Four protons and six neutrons in the 0f7/2 shell with J = 0 and J = 2 pairing: bounds on the lowest T = 1 level

Four protons and six neutrons occupy one j = 7/2 orbit, a finite basis of 16 states, as in the simplest model of ⁵⁰Cr on a ⁴⁰Ca core. In MeV,
H = −n₀ − 0.25 n₂,
where n_J counts the pairs of angular momentum J = 0, …, 7 (isospin 1 for even J, 0 for odd). Bound E, the lowest of the 124 levels with isospin T = 1 and any total spin I.

Bounds are rounded outwards (lower ones down, upper ones up), and the certificate's collected terms down. Gaps and percentages come from the printed numbers.

⟨H⟩ depends only on the mean n_J ≥ 0, so minimizing it under any conditions that every state obeys bounds E from below. There are 10·9/2 = 45 pairs, so E ≥ 45·(−1) = −45. Written as a sum over pairs, T² fixes Y = n₀ + n₂ + n₄ + n₆ at T(T + 1)/2 + 3·10·8/8 = 31. These sum rules give −31.000, at n₀ = 31 and n₁ = 14.

The square of the rank-k multipole operator (k = 1, …, 7) can't be negative. Recoupled into pairs, it is G_k = 10 + 2 Σ R_k(J) n_J ≥ 0, with R_k(J) = −8(−1)^J{7/2 7/2 J; 7/2 7/2 k} (a 6j symbol). The isovector one (k ≥ 1) is G′_k = 30 + 2 (Σ_(J even) − 3 Σ_(J odd)) R_k(J) n_J ≥ 0. The six holes form pairs too. In a channel of w = 2J + 1 (singlet) or 3(2J + 1) (triplet) states, reordering the operators counts h_J = n_J + w(1 − 2·10/16) ≥ 0 of them, so n₀ ≥ 3/4, n₁ ≥ 3/4, n₂ ≥ 15/4, n₃ ≥ 7/4, n₄ ≥ 27/4, n₅ ≥ 11/4, n₆ ≥ 39/4 and n₇ ≥ 15/4. The SO(5) quasi-spin Casimir gives n₀ = [(10 − v)(12 − v)/4 + t(t + 1) − 2]/8 at seniority v and reduced isospin t. State counting allows (v, t) = (0, 0), (2, 1), (4, 2), (4, 1), (4, 0) and (6, 1), with n₀ = 7/2, 5/2, 2, 3/2, 5/4 and 3/4, so n₀ ≤ 7/2.

Of these 23 inequalities the minimum violates 13. Each step imposes the violated one that raises the bound most. Only the closest runners-up are named, and bounds come from the unrounded minima.
1. Imposing n₀ ≤ 7/2 gives E ≥ −10.375, at n₀ = 7/2, n₁ = 14 and n₂ = 55/2. In its place, G′₇ (which was −97) would give −14.957, G₇ (which was −30) would give −15.854 and G₃ (which was −69) would give −16.832.
2. Imposing n₆ ≥ 39/4 gives E ≥ −7.938, at n₀ = 7/2, n₁ = 14, n₂ = 71/4 and n₆ = 39/4. In its place, G₁ (which was −68) would give −8.216, n₄ ≥ 27/4 would give −8.688 and G′₇ (which was −68) would give −9.654.
3. Imposing n₄ ≥ 27/4 gives E ≥ −6.250, at n₀ = 7/2, n₁ = 14, n₂ = 11, n₄ = 27/4 and n₆ = 39/4. In its place, n₃ ≥ 7/4 would give no gain.
4. Imposing n₃ ≥ 7/4 gains nothing, but moves the minimum to n₀ = 7/2, n₁ = 49/4, n₂ = 11, n₃ = 7/4, n₄ = 27/4 and n₆ = 39/4.
5. Imposing n₅ ≥ 11/4 gains nothing, but moves the minimum to n₀ = 7/2, n₁ = 19/2, n₂ = 11, n₃ = 7/4, n₄ = 27/4, n₅ = 11/4 and n₆ = 39/4.
6. G₁ = 10 − (126 n₀ + 118 n₁ + 102 n₂ + 78 n₃ + 46 n₄ + 6 n₅ − 42 n₆ − 98 n₇)/63 is −33.5 there. Imposing G₁ ≥ 0 gives E ≥ −6.153, at n₀ = 7/2, n₂ = 191/18, n₃ = 7/4, n₄ = 27/4, n₅ = 11/4, n₆ = 365/36 and n₇ = 19/2. In its place, n₇ ≥ 15/4 would give no gain.
7. G₇ = 10 − (12870 n₀ − 10010 n₁ + 6006 n₂ − 2730 n₃ + 910 n₄ − 210 n₅ + 30 n₆ − 2 n₇)/6435 is −7.07 there. Imposing G₇ ≥ 0 gives E ≥ −5.254, at n₀ = 7/2, n₁ ≈ 2.40, n₂ ≈ 7.01, n₃ = 7/4, n₄ = 27/4, n₅ = 11/4, n₆ ≈ 13.74 and n₇ ≈ 7.10. In its place, G′₁ (which was −29) would give −5.349.
8. G₃ = 10 − (462 n₀ + 286 n₁ + 22 n₂ − 186 n₃ − 202 n₄ + 6 n₅ + 238 n₆ − 98 n₇)/231 is −4.54 there. Imposing G₃ ≥ 0 gives E ≥ −5.004, at n₀ = 7/2, n₁ ≈ 2.03, n₂ = 385/64, n₃ = 7/4, n₄ = 595/64, n₅ = 11/4, n₆ = 195/16 and n₇ ≈ 7.47.
9. G′₁ = 30 − (126 n₀ − 354 n₁ + 102 n₂ − 234 n₃ + 46 n₄ − 18 n₅ − 42 n₆ + 294 n₇)/63 is −1.6 there. Imposing G′₁ ≥ 0 gives E ≥ −4.985, at n₀ = 7/2, n₁ = 15/8, n₂ = 374/63, n₃ = 183/88, n₄ ≈ 9.14, n₅ = 11/4, n₆ ≈ 12.43 and n₇ = 321/44.
Now all 23 hold, and n₆ ≥ 39/4, n₄ ≥ 27/4 and n₃ ≥ 7/4 are no longer tight. For a certificate, subtract the conditions with rounded multipliers, collect terms, and give all 45 pairs the lowest coefficient:
H ≥ H − 0.4374 (7/2 − n₀) − 0.07738 h₅ − 0.06771 G₁ − 0.1416 G₇ − 0.06882 G₃ − 0.01228 G′₁ − 0.09552 (Y − 31)
≥ −1.50669 − 0.07730 n₀ − 0.07725 n₁ − 0.07730 n₂ − 0.07727 n₃ − 0.07728 n₄ − 0.07728 n₅ − 0.07729 n₆ − 0.07727 n₇
≥ −1.50669 − 45·0.07730 ≥ −4.986. The unrounded certificate, which isn't printed, proves the stronger −4.985.
Leaving out one group at a time, the linear program falls to −6.250 without the odd-rank G_k, to −5.115 without the hole pairs and to −5.004 without the G′_k, and can spare seniority or the even-rank G_k.

Trial states in this sector bound E from above. The one of seniority 0, with n_J ≈ 3.50, 1.17, 5.09, 2.72, 9.17, 4.28, 13.24, 5.83, gives E ≤ −4.773. The best T = 1 vector in 166 determinants (10 ms), with n_J ≈ 3.48, 1.24, 5.22, 2.71, 9.11, 4.04, 13.18, 6.01, gives E ≤ −4.7871. The best vector's excess of 0.1989 MeV over −4.986 comes from the certificate's terms (multiplier times value in the unrounded state), led by 0.07738·1.29 for h₅ (50%), 0.01228·6.85 for G′₁ (42%) and 0.4374·0.0187 for (7/2 − n₀) (4%).

For O of the form a†a†a† (T1) or a†a†a (T2), the three-body terms of O†O + OO† ≥ 0 cancel, which leaves 37 matrix conditions on the n_J, of size ≤ 8. Step 9 violates twelve, above all T2 at rank 9/2 and isospin 1/2. That one implies −75 n₀ + 154 n₁ − 29 n₂ + 120 n₃ − 13 n₄ + 67 n₅ + 19 n₆ − 68 n₇ ≥ 0, where step 9 has −91, and this cut alone gives −4.936. With all 37, a minimum (uncertified) has n_J ≈ 3.47, 1.26, 5.27, 2.71, 9.09, 3.96, 13.16, 6.07.
conditions | E ≥ | gap | time
sum rules | −31.000 | 1142% | <1 ms
linear program | −4.985 | 8.6% | 1 ms
+ T1 | −4.985 | 8.6% | 20 ms
+ T2 | −4.7922 | 0.22% | 50 ms
Gaps to the upper bound are shares of the 2.2960 MeV of binding below −2.4911, the mean energy of all T = 1 states. So −4.7922 ≤ E ≤ −4.7871 MeV, with the lower bound from the T2 row, whose own certificate isn't printed.

At fixed I, Σ J(J + 1) n_J is fixed too, and each spin gets its own two lower bounds and upper bound. Here are eight of them.
I | levels | linear program | + T1, T2 | E ≤
0 | 5 | −4.99 | −4.80 | −4.78
1 | 4 | −3.93 | −3.63 | −3.33
2 | 13 | −4.53 | −4.27 | −4.09
3 | 11 | −3.87 | −3.61 | −3.33
4 | 17 | −4.47 | −4.20 | −3.79
5 | 13 | −4.14 | −3.85 | −3.37
6 | 16 | −4.37 | −4.06 | −3.79
7 | 11 | −3.65 | −3.39 | −2.98
The lowest T = 1 level lies at or below −4.78. Run on all 15 possible spins, listed or not, the linear program proves that it has I = 0, the least bound among the rest being −4.53 at I = 2.